The 5fπ level of AlN¹⁹⁺ at R = 0.5 bohr

An electron in ℝ³ has H = −½Δ − 13/r_A − 7/r_B in atomic units, with A and B fixed 0.5 apart. In ξ = (r_A+r_B)/0.5 and η = (r_B−r_A)/0.5, 5fπ has axial angular momentum m = 1, one node in ξ and 2 nodes in η. We enclose the 5fπ eigenvalue E.

Bounds are rounded outwards (lower ones down, upper ones up). Gaps and percentages come from the printed numbers, unless stated otherwise.

At R = 0 the level is the 5f state of charge 20, at −8. 3pπ, 4dπ and 5fπ never cross, so at large R they end at −169/18 (n = 3 on A), −169/32 (n = 4 on A) and −169/50 (n = 5 on A), 5fπ with parabolic numbers n₁ = 1, n₂ = 2. The united-atom series −8 − (104/75)R² estimates −8.347, without proof.

With E = −8p², 2r_Ar_B(H−E) splits into
X = −∂(ξ²−1)∂ + 1/(ξ²−1) + p²(ξ²−1) − 10ξ on ξ > 1 and Y = −∂(1−η²)∂ + 1/(1−η²) + p²(1−η²) − 3η on |η| < 1.
Let α be X's second eigenvalue, and β Y's third. Both grow with p, and they cancel at the p of 5fπ. So any p and λ with α ≥ λ ≥ −β prove E ≥ −8p², and the reverse inequalities prove the reverse.

For a lower bound take p = 1.023 and λ = −12.6, and put ν = 10/2p = 5000/1023 and x = 2.046(ξ−1). Expand in Laguerre functions, f = √x e^(−x/2) Σ cₖLₖ⁽¹⁾(x), whose squared norms go as the binomials C(k+1,1). X is the diagonal 4.092(k+1) − ν(ν−1) − 10, plus D†D with D = x d/dx + x/2 − 3977/1023, minus 1.023/(x+4.092). D†D is a sum of squares that link neighbouring k. The last term is −1/4 plus more squares, since f²x/(x+4.092) is the minimum of (f−d)² + xd²/4.092 over a second series d with coefficients dₖ. Dropping the squares that reach k ≥ 4 can only lower X + 12.6. It leaves a diagonal tail ≥ 3.80 and this form, exact in the proof and rounded here:
−12.56c₀² − 16.93c₁² − 13.12c₂² − 1.132c₃² + (3.388c₀ + 2c₁)² + 2(2.388c₁ + 3c₂)² + 3(1.388c₂ + 4c₃)² + 0.25(c₀ − d₀)² + 0.5(c₁ − d₁)² + 0.75(c₂ − d₂)² + (c₃ − d₃)² + 0.1222(d₀ − d₁)² + 0.3666(d₁ − d₂)² + 0.7331(d₂ − d₃)².
Gaussian elimination, here and below on the exact form, gives the pivots 0.372 (d₀), −1.00 (c₀), 0.955 (d₁), 43.7 (c₁), 1.71 (d₂), 6.48 (c₂), 1.41 (d₃), 4.99 (c₃). Each negative one counts an eigenvalue under λ, and with one negative pivot, α ≥ −12.6.

On series Σ (2l+1)uₗPₗ⁽¹⁾(η) of associated Legendre functions, Y − 12.6 has the form Σ C(l+1,2)[(2l+1)(l²+l−15.6)uₗ² + 3(l+2)(uₗ−uₗ₊₁)² + 1.046529(l+2)(l+3)(uₗ−uₗ₊₂)²/(2l+3)]. Dropping the squares that reach l ≥ 7 leaves a tail ≥ 40.4 and this symmetric 6×6 band matrix:
l | diagonal | to l+1 | to l+2 | pivot
1 | −29.29 | −9 | −2.512 | −29.3
2 | −90.03 | −36 | −8.970 | −87.3
3 | −1.758 | −90 | −20.93 | 12.7
4 | 714.9 | −180 | −39.96 | 127
5 | 2892 | −315 | – | 2040
6 | 7562 | – | – | 7465
With 2 negative pivots, β ≥ 12.6 and E ≥ −8(1.023)² ≥ −8.38.

For an upper bound keep every square, but set the coefficients with k ≥ 4 or l ≥ 7 to zero, which can only raise α and β. At p = 1.015, λ = −12.7 and ν = 1000/203, X + 12.7 gives
−12.83c₀² − 17.54c₁² − 14.13c₂² − 2.602c₃² + (3.426c₀ + 2c₁)² + 2(2.426c₁ + 3c₂)² + 3(1.426c₂ + 4c₃)² + 4(0.4261c₃)² + 0.25(c₀ − d₀)² + 0.5(c₁ − d₁)² + 0.75(c₂ − d₂)² + (c₃ − d₃)² + 0.1232(d₀ − d₁)² + 0.3695(d₁ − d₂)² + 0.7389(d₂ − d₃)² + 1.232d₃²,
with pivots 0.373 (d₀), −1.01 (c₀), 0.959 (d₁), 44.1 (c₁), 1.71 (d₂), 5.69 (c₂), 2.64 (d₃), −4.36 (c₃), so α < −12.7. Y − 12.7 gives Σ C(l+1,2)[(2l+1)(l²+l−15.7)uₗ² + 3(l+2)(uₗ−uₗ₊₁)² + 1.030225(l+2)(l+3)(uₗ−uₗ₊₂)²/(2l+3)]:
l | diagonal | to l+1 | to l+2 | pivot
1 | −29.63 | −9 | −2.473 | −29.6
2 | −91.67 | −36 | −8.831 | −88.9
3 | −6.323 | −90 | −20.60 | 7.85
4 | 705.2 | −180 | −39.34 | −247
5 | 2942 | −315 | – | 3559
6 | 8142 | – | – | 8131
With 3 negative pivots, β < 12.7 and E < −8.24.

Keeping N Laguerre and L Legendre terms, and tuning p, gives these bounds on E. The spreads are the distances between the two bounds on α, and on β, at the true p.
N | L | α spread | β spread | lower | upper | gap/(−E) | time
0 | 0 | – | – | −15.0 | none | – | 7 ms
3 | 4 | 1 | 0.5 | −8.61 | −7.86 | 9.0% | 9 ms
4 | 6 | 0.01 | 0.0003 | −8.3147 | −8.3093 | 0.065% | 9 ms
5 | 6 | 0.0001 | 0.0003 | −8.31368 | −8.31343 | 0.0030% | 10 ms
6 | 8 | 6×10⁻⁶ | 3×10⁻⁸ | −8.3134849 | −8.3134817 | 3.8×10⁻⁵% | 10 ms
8 | 8 | 7×10⁻⁸ | 3×10⁻⁸ | −8.313483950 | −8.313483901 | 5.9×10⁻⁷% | 10 ms
The first row, with no squares, solves 8p + 5/p − 25/p² = 1.25. With long cuts but one whole group of squares omitted, the bound is −12.1 without D†D (46% too low), −10.2 without 3(1−η) (23% too low), −8.62 without p²(1−η²) (3.7% too low) and −8.371 without the differences of the dₖ (0.69% too low). The estimate −8.347 was 0.40% too low.

Uncertified, the eigenfunctions of X and Y for 5fπ have ⟨ξ⟩ = 3.447, ⟨ξ²⟩ = 16.49, ⟨η⟩ = −0.050 and ⟨η²⟩ = 0.463. So ⟨1/r_A⟩ = 4(3.447 − 0.050)/(16.49 − 0.463) = 0.848, ⟨1/r_B⟩ = 4(3.447 + 0.050)/(16.49 − 0.463) = 0.873. Their unrounded values give ⟨−½Δ⟩ = 8.81 and, by the virial theorem, dE/dR = −1.0.

Changing B's charge at R = 0.5, cuts that reach a gap of 0.01% before rounding give:
Z_B | p | N | L | E
0 | 0.65 | 5 | 6 | [−3.3803, −3.3799]
1.75 | 0.74 | 5 | 6 | [−4.3946, −4.3942]
3.5 | 0.83 | 5 | 6 | [−5.5539, −5.5535]
5.25 | 0.93 | 5 | 6 | [−6.8601, −6.8597]
7 | 1.0 | 5 | 6 | [−8.3137, −8.3134]
8.75 | 1.1 | 5 | 6 | [−9.9134, −9.9131]
10.5 | 1.2 | 5 | 6 | [−11.656, −11.655]